18 + 3 + 2 unequal charges on the sphere S² with the long-range repulsion −r

23 classical particles lie on the unit sphere in ℝ³: 18 of kind A with charge q = 1, 3 of kind B with charge q = 2 and 2 of kind C with charge q = 4. A pair at chord distance r has the energy qq′ times −r. Enclose the lowest total energy E₀.

Bounds are rounded outwards (lower ones down, upper ones up). Unless stated otherwise, gaps come from the printed bounds.

With t = x·y = 1 − r²/2, two unit charges have f(t) = −(2 − 2t)^(1/2). The zonal polynomials of S² are P₁ = t, P₂ = (3t² − 1)/2, P₃ = (5t³ − 3t)/2, P₄ = (35t⁴ − 30t² + 3)/8, … By the addition theorem, Σ_ij z_i z_j P_k(t_ij) ≥ 0 for any weights z.

First take z = q. Then any h = Σ c_k P_k ≤ f with c₁, c₂, … ≥ 0 gives E₀ ≥ [1024c₀ − 62h(1)]/2, as Σq = 32 and Σq² = 62. That is the Delsarte–Yudin problem for M = 512/31 ≈ 16.516 equal particles. If their low multipoles vanished, a particle's partners would have Σ t^j = M⟨t^j⟩ − 1, with the uniform average ⟨t^j⟩, that is −1, 4.5054, −1, 2.3032, −1, 1.3594, … The best h of degree m touches f at the nodes t of their Gauss or Radau rule, with weights w, and proves 31 Σ w f. The table uses the unrounded t and w.
m | t (w) | f(t) | lower bound
1 | −0.064 (15.52) | −1.459 | −701.9
2 | −1 (3.82), 0.241 (11.69) | −2.000, −1.232 | −683.51
3 | −0.615 (7.53), 0.455 (7.98) | −1.797, −1.044 | −678.04
4 | −1 (1.62), −0.369 (7.58), 0.541 (6.32) | −2.000, −1.655, −0.9578 | −676.83
5 | −0.818 (3.73), −0.167 (6.45), 0.586 (5.34) | −1.907, −1.527, −0.9104 | −676.48
6 | −1 (0.35), −0.774 (3.67), −0.145 (6.23), 0.589 (5.26) | −2.000, −1.884, −1.513, −0.9072 | −676.47

A single h touches f at the same t for all pairs, whatever their charges. Instead give pairs of the kinds a and b their own h_ab = c_ab + Σ G_k[a, b] P_k ≤ f. If the matrices G_k are positive semidefinite, each multipole term T_k = ½ Σ_ij q_i q_j G_k[a_i, a_j] P_k(t_ij) is nonnegative, and E is a constant plus Σ_pairs qq′(f − h_ab) + Σ T_k. A certificate of degree 3, checked in interval arithmetic, is
h_AA = −1.34783 + 0.7747 P₁ + 0.1504 P₂ + 0.049 P₃
h_AB = −1.34825 + 0.769 P₁ + 0.1448 P₂ + 0.0415 P₃
h_AC = −1.35141 + 0.7553 P₁ + 0.1298 P₂ + 0.0291 P₃
h_BB = −1.34919 + 0.7635 P₁ + 0.1395 P₂ + 0.0354 P₃
h_BC = −1.35316 + 0.7499 P₁ + 0.125 P₂ + 0.0247 P₃
h_CC = −1.3584 + 0.7366 P₁ + 0.1121 P₂ + 0.0173 P₃
The G_k pass an exact positivity test, with determinants 7.1×10⁻⁹, 9.2×10⁻¹⁰, 8.1×10⁻¹¹. The constant is qq′c_ab for each pair, less ½q² Σ_k G_k[a, a] for each particle:
E₀ ≥ 153 × (−1.34783) + 108 × (−1.34825) + 144 × (−1.35141) + 12 × (−1.34919) + 48 × (−1.35316) + 16 × (−1.3584) − 9 × 0.9741 − 6 × 0.9384 − 16 × 0.866 = −677.56169.

Semidefinite programs give the best certificates. The middle columns are the dual optimum's nearest shell with at least 0.05 partners, as t (partners), and are uncertified.
degree | A around A | A around B | A around C | B around B | B around C | C around C | lower bound | seconds
1 | 0.002 (17) | −0.032 (18) | −0.112 (18) | −0.067 (2) | −0.149 (3) | −0.238 (1) | −701.5 | 0.1
2 | 0.332 (13.43) | 0.285 (13.71) | 0.166 (11.95) | 0.238 (0.82) | 0.113 (2.82) | −0.022 (1) | −683.14 | 0.2
3 | 0.567 (9.52) | 0.506 (7.49) | 0.331 (8.97) | 0.444 (1.82) | 0.27 (1.89) | 0.104 (0.78) | −677.54 | 0.2
5 | 0.732 (5.82) | 0.644 (5.92) | 0.393 (5.56) | −0.325 (2) | 0.323 (2.51) | 0.119 (1) | −675.710 | 0.4
8 | 0.788 (4.62) | 0.686 (3.07) | 0.453 (2.9) | 0.585 (0.62) | 0.366 (2.92) | 0.188 (1) | −675.4018 | 0.7
13 | 0.788 (4.62) | 0.692 (2.88) | 0.463 (2.71) | 0.593 (0.62) | 0.368 (2.92) | 0.188 (1) | −675.3954 | 1.1
22 | 0.788 (4.6) | 0.692 (2.9) | 0.464 (2.71) | 0.591 (0.62) | 0.368 (2.92) | 0.189 (1) | −675.3950 | 2.0

The best of 800 numerical descents (point group C1) has its nearest pairs in these ranges (up to four in a row).
pairs | t (partners) | energy of all such pairs
A around A | 0.85 to 0.68 (4.44), 0.56 to −0.74 (11.44), −0.81 to −0.91 (1), −0.98 (0.11) | −188.6916
A around B | 0.73 to 0.65 (3), 0.41 (0.33), 0.25 to 0.15 (3.67), −0.03 to −0.05 (0.67) | −159.6741
A around C | 0.48 to 0.43 (3.5), −0.07 to −0.21 (4), −0.27 to −0.31 (1.5), −0.38 to −0.39 (1) | −229.9128
B around B | 0.61 (0.67), −0.47 (0.67), −0.72 (0.67) | −17.8286
B around C | 0.4 to 0.34 (2.5), −0.48 (0.5) | −58.2965
C around C | 0.14 (1) | −20.9663
So −675.3950 ≤ E₀ ≤ −675.3699. Relative to the correlation energy (the 34.04 saved over random positions), the gap is 3.2% with a single h of degree 6, and with matrices 77% at degree 1, 23% at 2, 6.4% at 3, 1.0% at 5, 0.094% at 8, 0.075% at 13 and 0.074% at 22.

From unrounded values, the last gap comes from f − h on AA pairs (23%), T₃ (13%), T₉ (12%), T₈ (9%) and other terms, each no larger (43% in all). In the degree-22 certificate, the top eigenvectors of G₁, G₂, …, times the charges, weight a C 3.87, 3.24, 2.15, 0.76, −0.52 times as much as an A, against the charge ratio 4.